Casimir bounds for V₄Cr as a bow tie

Site 1 is Cr³⁺ (s = 3/2); sites 2, 3, 4, 5 are V⁴⁺ (s = 1/2). H = Σ J Sᵢ·Sⱼ over 6 bonds (model values, cm⁻¹):
J = 40 on 2–3, 4–5
J = 20 on 1–2, 1–3, 1–4, 1–5
Bound E₀, the lowest of its 64 energies, by splitting H into solvable pieces.

Bounds are rounded outwards (lower ones down, upper ones up). Gaps, the slack and its shares come from the printed numbers.

If H is a sum of pieces, E₀ is at least the sum of their lowest eigenvalues. S(A) sums the spins on the sites A, so S(A)² = Σ s(s+1) + 2Σ Sᵢ·Sⱼ. Two such spins of sizes a and b, coupled to c (written a ⊗ b → c), have S(A)·S(B) = [c(c+1) − a(a+1) − b(b+1)]/2. Images are under the 8 symmetries generated by (4 5), (2 3) and (2 4)(3 5).

Minimizing each bond, E₀ ≥ −4×20×(1/2)×(3/2 + 1) − 2×40×(1/2)×(1/2 + 1) = −160. That would need S₁·S(2,3,4,5) = −4×1.25 = −5, below its minimum −4.5.

A star is a site with some of its neighbours. A linear program shares the couplings among stars:
  20 S₂·S(1,3) ≥ −20×(1/2)×(2 + 1) = −30; likewise S₃·S(1,2), S₄·S(1,5) and S₅·S(1,4)
Pairs in several pieces get their full J: 2×20 = 40 on 2–3 (and pairs equivalent by symmetry). So E₀ ≥ −4×30 = −120. Triangles such as S(1,2,3)² gain nothing.

S(A)², S(B)² and S(A)·S(B) commute, so mixed pieces are solvable too, bonded or not:
  5 S(1…5)² ≥ 5×(1/2)×(3/2) = 3.75
  −10 S(2,3)·S(4,5) + 2.5 S(2,3)² + 2.5 S(4,5)² is least at 1 ⊗ 1 → 2: −10×1 + 2.5×2 + 2.5×2 = 0
  10 S₁·S(2,3) + 12.5 S(2,3)² is least at 3/2 ⊗ 1 → 1/2: 10×(−2.5) + 12.5×2 = 0 [2 images]
Pairs in several pieces get their full J: 2×10 = 20 on 1–2; 25 + 10 + 5 = 40 on 2–3; 10 − 10 = 0 on 2–4 (and pairs equivalent by symmetry). Subtract the squares' s(s+1) terms, 5×3.75 + 80×0.75 = 78.75. So E₀ ≥ 3.75 − 78.75 = −75.

Any state's mean energy bounds E₀ from above. A collinear state with 2, 3, 4, 5 down frustrates 2–3, 4–5 and gives −4×15 + 2×10 = −40. In a coupled state Sᵢ acts as gᵢS(A) (projection theorem), with g = 1 at first. Joining A to B adds the energy K times the product S(A)·S(B), where K = Σ J gᵢgⱼ over the bonds between them:
  Align S(2,3,4,5) to 2: g = 1/4, inner bonds 2×40×0.25 = 20.
  S₁ with S(2,3,4,5), 3/2 ⊗ 2 → 1/2: product (0.75 − 3.75 − 6)/2 = −4.5, K = 4×20×(1/4) = 20, energy −90.
So E₀ ≤ 20 − 90 = −70, with S = 1/2.

method | certified E₀ | relative gap to −70.000
6 bonds | ≥ −160.000 | 129%
+ 15 stars | ≥ −120.000 | 71%
+ 2 triangles | ≥ −120.000 | 71%
4 pieces as above | ≥ −75.000 | 7.1%
SDP, ⟨O†O⟩ ≥ 0 for O linear in the spins (3 moments, <0.1 s) | ≥ −97.501 | 39%
SDP, O quadratic (9 moments, <0.1 s) | ≥ −75.090 | 7.3%
collinear | ≤ −40.000 | 43%
coupled | ≤ −70.000 | 0
diagonalization (blocks ≤ 6, <0.1 s) | −70.0001 to −69.9999 | <0.001%

Uncertified ⟨Sᵢ·Sⱼ⟩, averaged over images, in one of the degenerate ground states (coupled state in brackets): −0.75 (−1.13) on 1–2, −0.13 (0.25) on 2–3. The last split's slack, −70 + 75 = 5, divides among its pieces by how far their means in that state (from unrounded correlations) exceed their minima:
piece | mean | minimum | share with images
−10 S(2,3)·S(4,5) + 2.5 S(2,3)² + 2.5 S(4,5)² | 3.78 | 0 | 76%
10 S₁·S(2,3) + 12.5 S(2,3)² | 0.61 | 0 | 24%
5 S(1…5)² | 3.75 | 3.75 | 0%

Diagonalization finds S = 1/2 for the ground state. It puts other total spins, led by 3/2, above −60.001, so at least 9.999 cm⁻¹ higher.